A lower bound on the ²P energy of Tc³⁸⁺, starting from three moments of the distance between electrons

In Tc³⁸⁺, N = 5 electrons move around a fixed nucleus of charge Z = 43. In atomic units their nonrelativistic Hamiltonian is H = Σ h_i + Σ 1/r_ij, with h = −½∇² − Z/r and the second sum over the 10 pairs. We bound E, the lowest energy with total spin S = 1/2, orbital angular momentum L = 1 and even parity, in the continuum and not just in a basis set. H conserves those and the z components of S and L, so we fix them all. States and levels of H always mean those of this sector. Working is shown rounded, but the final bounds have been verified in interval arithmetic from the exact integrals. Bounds on E are rounded outwards, and the windows between them come from the printed numbers. Some other working uses unrounded values, so its last digits may not match, and a number printed as zero may only be small.

Shells and pairs
The levels of h are −Z²/2n², which is −924.5 for the K shell (1s) and −231.125 for the L shell (2s and 2p). Call everything orthogonal to them external, or X. There h ≥ −Z²/18 = −102.7. The lowest occupation of the shells is K²L³, with a one-electron energy of −(11/8)Z² = −2542.375. Its only ²P term comes from the configuration 1s² 2s 2p².

The mean of any function of r₁₂ in a pair state is a combination of the direct and exchange radial integrals F^k and G^k of its k-th Legendre component. For Z = 1 these are:
integral | r₁₂ | 1/r₁₂ | 1/r₁₂²
F⁰(1s,1s) | 35/16 | 5/8 | 2/3
F⁰(1s,2s) | 1007/162 | 17/81 | 0.09007
G⁰(1s,2s) | −896/19683 | 16/729 | 512/10935
F⁰(1s,2p) | 2549/486 | 59/243 | 0.08833
G¹(1s,2p) | −896/2187 | 112/2187 | 256/3645
F⁰(2s,2s) | 2167/256 | 77/512 | 4/105
F⁰(2s,2p) | 2001/256 | 83/512 | 17/420
G¹(2s,2p) | −837/256 | 45/512 | 3/56
F⁰(2p,2p) | 1815/256 | 93/512 | 11/210
F²(2p,2p) | −165/256 | 45/512 | 2/21

They scale as 1/Z, Z and Z². Here are the pair states at Z = 43, with the mean number of pairs that the ²P term has in each.
pair | number | integrals | ⟨r₁₂⟩ | ⟨1/r₁₂⟩ | ⟨1/r₁₂²⟩
1s² ¹S | 1 | F⁰ | 0.05087 | 26.88 | 1233
1s2s ¹S | 1/2 | F⁰ + G⁰ | 0.1435 | 9.968 | 253.1
1s2s ³S | 3/2 | F⁰ − G⁰ | 0.1456 | 8.081 | 79.96
1s2p ¹P° | 1 | F⁰ + (1/3)G¹ | 0.1188 | 11.17 | 206.6
1s2p ³P° | 3 | F⁰ − (1/3)G¹ | 0.1251 | 9.706 | 120.0
2s² ¹S | 0 | F⁰ | 0.1969 | 6.467 | 70.44
2s2p ¹P° | 3/2 | F⁰ + (1/3)G¹ | 0.1564 | 8.230 | 107.9
2s2p ³P° | 1/2 | F⁰ − (1/3)G¹ | 0.2071 | 5.711 | 41.82
2p² ¹S | 0 | F⁰ + (2/5)F² | 0.1589 | 9.322 | 167.3
2p² ³P | 1 | F⁰ − (1/5)F² | 0.1679 | 7.055 | 61.63
2p² ¹D | 0 | F⁰ + (1/25)F² | 0.1643 | 7.962 | 103.9
The pairs 2s² ¹S and 2p² ¹S have the same symmetry. The element between them, −G¹(2s,2p)/√3, is 0.04390 for r₁₂ and −2.182 for 1/r₁₂.

The upper bound
Summed over the pairs, the repulsion is 26.88 + (1/2)·9.968 + (3/2)·8.081 + 11.17 + 3·9.706 + (3/2)·8.230 + (1/2)·5.711 + 7.055 = 106.5, so the hydrogenic state has the energy −2435.8. With Z − q in place of Z in its orbitals, it has −(11/8)(Z² − q²) + 2.477(Z − q). That is least at q = 0.901, and gives E ≤ −2436.9. Hydrogenic orbitals with the separate charges 42.6 for 1s, 41.5 for 2s and 40.8 for 2p, made orthogonal in order of n, give E ≤ −2437.7.

A first lower bound
Bazley's inequality says that 1/r₁₂ ≥ Π(Π r₁₂ Π)⁻¹Π for any projector Π on pair states. For each pair we may choose Π according to where the other electrons are, since that commutes with everything that acts on the pair. Take Π to project on the KK, KL or LL pair states, whichever makes the number of K electrons 2. The resulting Hamiltonian conserves the occupation of the shells. With two K electrons, each pair within the K and L shells keeps a repulsion of 1/⟨r₁₂⟩. The exception is 2s² ¹S with 2p² ¹S, whose 2 × 2 matrix has to be inverted. That gives them 5.413 and 6.707, with −1.496 between them. All other pairs keep nothing.

In K²L³ the repulsion kept is 19.66 + (1/2)·6.969 + (3/2)·6.867 + 8.418 + 3·7.990 + (3/2)·6.393 + (1/2)·4.828 + 5.957 = 83.8, which gives an energy of −2458.6. In K²L²X, the K and L electrons must have spin 0 or 1. Of such terms, 1s² 2s² with 1s² 2p² ¹S keeps the least repulsion, 19.66 + 6.969 + 3·6.867 + 5.413 = 52.6 in 1s² 2s², likewise 58.8 in 1s² 2p², and −1.5 between them. The lower eigenvalue of that matrix is 52.3. In the same way, each other occupation that occurs in the sector has a floor under its energy.
occupation | one-electron energy ≥ | lowest term | repulsion kept | floor
K²L²X | −2414.0 | 1s² 2s² with 1s² 2p² ¹S | 52.3 | −2361.7
K²LX² | −2285.6 | 1s² 2s ²S | 33.4 | −2252.1
KL⁴ | −1849.0 | – | 0 | −1849.0
KL³X | −1720.6 | – | 0 | −1720.6
KL²X² | −1592.2 | – | 0 | −1592.2
L⁵ | −1155.6 | – | 0 | −1155.6
L⁴X | −1027.2 | – | 0 | −1027.2
L³X² | −898.8 | – | 0 | −898.8
Of the remaining occupations that symmetry doesn't rule out, K²X³ has the lowest floor, −2137.5.
Every floor is higher, so E ≥ −2458.6.

Spending the spare energy
The other occupations have energy to spare, and we can trade it for more repulsion in the lowest one. Write V = 1/r₁₂, W = Π(Π r₁₂ Π)⁻¹Π and Q = 1 − Π. Bazley's inequality loses Δ = ΠVΠ − W. For any operator Y, expanding (1 − r₁₂Y)†V(1 − r₁₂Y) ≥ 0 gives V ≥ Y + Y† − Y†r₁₂Y. With Y = (1 − τ)W + τVΠ, that is V ≥ ΠVΠ − (1 − τ)²Δ + τ(QVΠ + ΠVQ). The last term takes the pair out of Π, and we remove it by completing a square with any κ > 0:
V ≥ ΠVΠ − (1 − τ)²Δ − τ²σ²/κ − κQ, where σ² = ΠV²Π − (ΠVΠ)².
The best τ is Δκ/(Δκ + σ²), which recovers τΔ. In return, a pair that is outside Π now attracts with strength κ. We use this only where the other electrons' shells are those of K²L³ less a pair in Π, with its own κ and τ for KK, KL and LL pairs, and keep Bazley's inequality elsewhere.

For example, 1s2p ³P° has Δ = 9.706 − 1/0.1251 = 1.72 and σ² = 120.0 − 9.706² = 25.8. For small κ a class of pairs recovers about κΔ²/σ². Q can be divided as well. Let a pair with both electrons external pay κ′ in place of κ. If σ′² is the share of σ² that comes from such states, then σ²/κ becomes (σ² − σ′²)/κ + σ′²/κ′. Finding σ′² takes further exact integrals, beyond the three moments. Summed over the pairs:
pairs | Δ | σ² | σ′² | Δ²/σ²
KK | 7.22 | 510 | 354 | 0.10
KL | 11.2 | 258 | 95.6 | 0.49
LL | 4.30 | 76.6 | 43.7 | 0.24

Each other occupation pays for every pair whose removal leaves the same shells as removing a pair from K²L³. Its spare energy, the height of its floor above −2458.6, has to cover both that payment and the gain in the bound.
occupation | spare energy | payment
K²L²X | 96.9 | 2κ_KL + 2κ_LL
K²LX² | 206.5 | κ′_LL
KL⁴ | 609.6 | 4κ_KK + 6κ_KL
KL³X | 738.0 | κ_KK + 3κ_KL
KL²X² | 866.4 | κ′_KL
L⁵ | 1303 | 10κ_KK
L⁴X | 1431 | 4κ_KK
L³X² | 1560 | κ′_KK

The occupation with the least to spare for each payment is K²L²X. A unit of its spare energy buys at first 0.49/2 = 0.24 from KL pairs or 0.24/2 = 0.12 from LL pairs, if κ′ = κ. It pays nothing for KK pairs, so only the other occupations limit κ_KK. We optimize the prices in several forms, to two digits, and note which occupation has the least left over.
form | κ_KK | κ_KL | κ_LL | κ′_KK | κ′_KL | κ′_LL | least left over | gain
all equal | 21 | 21 | 21 | 21 | 21 | 21 | K²L²X | 9.3
only KK pairs | 120 | 0 | 0 | 120 | 0 | 0 | K²L²X | 4.5
only KK and KL pairs | 86 | 42 | 0 | 86 | 42 | 0 | K²L²X | 11.2
only KK and LL pairs | 120 | 0 | 44 | 120 | 0 | 44 | K²L²X | 7.6
κ′ = κ in each class | 100 | 28 | 14 | 100 | 28 | 14 | K²L²X | 12.3
all free | 100 | 28 | 12 | 1500 | 850 | 190 | KL²X² | 15.7

The proof
KK pairs: σ²/κ is 156/100 + 354/1500 = 1.80, so take τ = 0.80 ≈ 7.22/(7.22 + 1.80). The loss is 0.20²·7.22 + 0.80²·1.80 = 1.44.
KL pairs: σ²/κ is 162/28 + 95.6/850 = 5.92, so take τ = 0.65 ≈ 11.2/(11.2 + 5.92). The loss is 0.35²·11.2 + 0.65²·5.92 = 3.87.
LL pairs: σ²/κ is 32.9/12 + 43.7/190 = 2.97, so take τ = 0.59 ≈ 4.30/(4.30 + 2.97). The loss is 0.41²·4.30 + 0.59²·2.97 = 1.76.
So K²L³ keeps a repulsion of 106.5 − 7.0 = 99.5, for an energy of −2442.9. After paying, the lowest other floors are −1592.2 − 850 = −2442.2 for KL²X², −2252.1 − 190 = −2442.1 for K²LX² and −2361.7 − 2·28 − 2·12 = −2441.7 for K²L²X.

Result
−2443.0 ≤ E ≤ −2437.7. The window of 5.3 is 5.0% of the hydrogenic state's repulsion, where Bazley's inequality alone left 20.9. For comparison, we try the hydrogenic states of six other terms, each at its best q. Only 1s² 2s² 2p with 1s² 2p³ ²P° comes out below our window. It has a repulsion of 2.328Z, so with q = 0.846 its energy is at most −2443.2. That proves that the lowest ²P state lies at least 0.2 above the lowest ²P° state.